Quantum Max Cut on a graph with 7 vertices and 10 edges

On 7 qubits, hᵢⱼ = (1 − SWAPᵢⱼ)/2 projects on a singlet. Bound the top eigenvalue λ of Σ hᵢⱼ over the 10 edges 1–2, 1–6, 2–3, 2–5, 3–4, 3–6, 4–5, 5–6, 5–7, 6–7.

Bounds are rounded outwards (lower ones down, upper ones up). Percentages come from the printed bounds, and the share of λ that the matching achieves is rounded down.

Any state's score bounds λ from below. A maximum cut, {1,3,5,7} | {2,4,6}, misses 5–7, and scores 9/2 as a product state. Singlets on the matching 1–6, 3–4, 5–7 leave 1/4 on the other edges, and score 3 + 7/4 = 4.75.

From above, a star of d edges has Σh ≤ (d+1)/2, so the positive parts of 2⟨h⟩ − 1 form a fractional matching. Its dual, yᵢ + yⱼ ≥ 1 with y = 1/2 on every vertex, gives λ ≤ (10 + 3.5)/2 = 6.75.

Squares of Hermitian operators are nonnegative, and expand by h² = h and {hᵢⱼ, hᵢₖ} = (hᵢⱼ + hᵢₖ − hⱼₖ)/2. Images are under (1 4)(2 3)(5 6).
  (3 − 2(h₁₂ + h₁₆))² = 9 − 6(h₁₂ + h₁₆) − 2h₂₆, weight 42, 2 images
  (9 − 5h₁₂ − 4(h₂₃ + h₂₅))² = 81 − 45h₁₂ − 38(h₂₃ + h₂₅) − 10(h₁₃ + h₁₅) − 8h₃₅, weight 8, 2 images
  (9 − 5h₁₆ − 4(h₃₆ + h₆₇) − 2h₅₆)² = 81 − 40h₁₆ − 34(h₃₆ + h₆₇) − 19h₅₆ − 10(h₁₃ + h₁₇) − 5h₁₅ − 4(h₃₅ + h₅₇) − 8h₃₇, weight 9, 2 images
  (3 − 2(h₅₆ + h₅₇ + h₆₇))² = 9 − 6(h₅₆ + h₅₇ + h₆₇), weight 45
The weighted sum is ≥ 0, with constant 2×42×9 + 2×8×81 + 2×9×81 + 45×9 = 3915. Dropping non-edges, each coefficient of −h should reach 612:
  1–2, 3–4: 42×6 + 8×45 = 612
  1–6, 4–5: 42×6 + 9×40 = 612
  2–3: 2×8×38 = 608, short by 4
  2–5, 3–6: 8×38 + 9×34 = 610, short by 2 each
  5–6: 2×9×19 + 45×6 = 612
  5–7, 6–7: 9×4 + 9×34 + 45×6 = 612
Since h ≤ 1, λ ≤ (3915 + 8)/612 < 6.4102.

Diagonalization certifies 6.02286 ≤ λ ≤ 6.02287. Measured from the lower end, the stars are 12% off and these squares 6.4%. At level k of a hierarchy, a semidefinite program finds the best sum of squares of degree-k polynomials in Paulis or swaps:
  Pauli level 1 (12 moments): λ ≤ 8.7166, 45% off
  swap level 1 (69 moments): λ ≤ 6.0714, 0.81% off
  Pauli level 2 (69 moments): λ ≤ 6.0281, 0.087% off
  swap level 2 (125 moments, 0.8 s): λ ≤ 6.02287, <0.001% off

Uncertified ⟨h⟩ at swap level 1 (in brackets, the top eigenstate), for one edge of each symmetry class: 0.71 (0.69) on 1–2, 0.73 (0.74) on 1–6, 0.64 (0.65) on 2–3, 0.61 (0.61) on 2–5, 0.50 (0.54) on 5–6, 0.42 (0.37) on 5–7. The relaxation puts 7.590 on the 21 pairs within {1…7}, where a total spin ≥ 1/2 allows (7 − 1)(7 + 3)/8 = 7.5. That constraint alone gives 6.0531, closing 38% of the gap.

Total spin 7/2 scores 0. For each lower total spin S, the top eigenvalue, and its bound from swap level 1 with ⟨hS²⟩ = S(S+1)⟨h⟩ imposed:
  S = 5/2, irrep [6,1], dimension 7 − 1 = 6: x/2 ≈ 3.043, where x³ − 11x² + 35x − 31 = 0; bound 3.044
  S = 3/2, irrep [5,2], dimension 21 − 7 = 14: 5.045; bound 5.059
  S = 1/2, irrep [4,3], dimension 35 − 21 = 14: 6.023; bound 6.037
Only S = 1/2 has a bound reaching λ.

By the printed squares alone, the matching achieves 4.75/6.4102 ≥ 74.1% of λ. With an integral matching the star formula would read (10 + 3)/2 = 6.5, and the squares prove that too.